The spin of six strongly repelling electrons on a seven-site cluster with 10 bonds

The seven sites have one orbital each, and the 10 bonds are 1–2–3–4–5–6, 1–6, 1–7, 2–6, 2–7 and 5–7. The Hamiltonian is H = −t Σ hᵢⱼ + U Σ nᵢ↑nᵢ↓, where hᵢⱼ = Σσ (c†ᵢσ cⱼσ + h.c.) hops along a bond. Here t = −1, so energies are in units of |t|.

This finite Hubbard model holds six electrons, and E(S) is its lowest energy with total spin S. Which spin does the ground state have at large U, and from which U on can that be proved?

Each U that suffices for the proof is rounded up, as are bounds marked ≤, and any U up to which a trial state wins is rounded down. Ratios and percentages come from the printed numbers.

The one-electron levels are −2.29623, −1.72332, −0.85392, 0, 0.66371, 1.17569 and 3.03407. The fully polarized state fills the lowest six, for an energy of −3.0341 at any U. There is one hole, and the product of the matrix elements −t is positive around every loop, so Nagaoka's theorem puts that state among the lowest at U = ∞. Let T be the hopping, P project on states with no doubly occupied site, and Q = 1 − P. At U = ∞ only PTP is left.

S | multiplets in P | in Q | lowest of T | lowest of PTP
0 | 35 | 455 | −9.7469 | −2.81297
1 | 63 | 525 | −8.8930 | −2.98901
2 | 35 | 105 | −6.5060 | −3.00590
3 | 7 | 0 | −3.0341 | −3.03407

The septet wins at U = ∞, and since that state feels no repulsion, its energy E* ≈ −3.03407 is an upper bound at every U. For another spin, let γ be the height of PTP above E*, and κ the depth of T below E*, so that Q(H − E*)Q ≥ U − κ. With B = QTP, the Schur complement shows that this spin lies above E* once U > κ + ‖B(PTP − E*)⁻¹B†‖, and more crudely once U > κ + ‖B‖²/γ. For S = 1 the crude value is about 5.8589 + 20.14/0.04506. Keeping all of QHQ gives the exact U at which the spin passes E*. Each value is rounded up and verified (0.3 s in all), and covers every larger U.

S | κ | γ | ‖B‖² | U that suffices: crude | with the resolvent | with all of QHQ
0 | 6.7128 | 0.22110 | 22.68 | 110 | 45.7 | 38.2
1 | 5.8589 | 0.04506 | 20.14 | 453 | 162 | 155
2 | 3.4719 | 0.02817 | 13.51 | 484 | 112 | 108

So the ground state is a septet for every U ≥ 155. The crude test asks for 3.1 times that, and the resolvent for 1.05 times. The limit is set by S = 1, although S = 2 comes closer at U = ∞. Trial states show where full polarization fails. Moving the top electron to the lowest orbital with its spin reversed gains 3.4719, and costs U times the double occupancy Σ⟨nᵢ↑⟩⟨nᵢ↓⟩ = 0.6734×0.0829 + 0.7288×0.1098 + 0.7406×0.0032 + 0.4905×0.0408 + 0.7599×0.2707 + 2×0.8034×0.2463 ≈ 0.760. A Gutzwiller factor g on the doubly occupied amplitudes trades one for the other.

g | ⟨T⟩ − E* ≤ | double occupancy ≤ | beats E* for U <
1 | −3.4719 | 0.75970 | 4.57
0.7 | −3.3119 | 0.60770 | 5.44
0.5 | −2.8394 | 0.44145 | 6.43
0.3 | −1.7440 | 0.22150 | 7.87
0.2 | −0.8984 | 0.11226 | 8.00
0.1 | 0.0846 | 0.03065 | never

The best state with one reversed spin beats E* up to U = 107, and one with S = 1 up to 154. The threshold for full polarization therefore lies between 154 and 155. The table's best Gutzwiller state gets to 5% of the latter. Uncertified values of E(S) − E*, for the spins that depend on U, are:

U | S = 0 | S = 1 | S = 2
5 | −2.359 | −2.357 | −1.171
10 | −1.113 | −1.203 | −0.586
20 | −0.297 | −0.522 | −0.249
50 | 0.057 | −0.133 | −0.057
100 | 0.141 | −0.030 | −0.002
200 | 0.182 | 0.011 | 0.013
500 | 0.205 | 0.032 | 0.022

Other electron numbers N < 7 go the same way.

N | E* | other S | κ | γ | ‖B‖² | U with the resolvent | with all of QHQ
2 | −4.0195 (S = 1) | 0 | 0.5730 | 0.3412 | 12.57 | 10.1 | 5.47
3 | −5.0718 (S = 1/2) | 3/2 | −0.1983 | 0.1983 | 0.00 | 0 | 0
4 | −5.2992 (S = 1) | 0 | 2.7399 | 0.0178 | 19.47 | 415 | 410
4 | the same | 2 | −0.4257 | 0.4257 | 0.00 | 0 | 0
5 | −4.5110 (S = 3/2) | 1/2 | 4.3820 | 0.0684 | 20.58 | 173 | 167
5 | the same | 5/2 | −0.3012 | 0.3012 | 0.00 | 0 | 0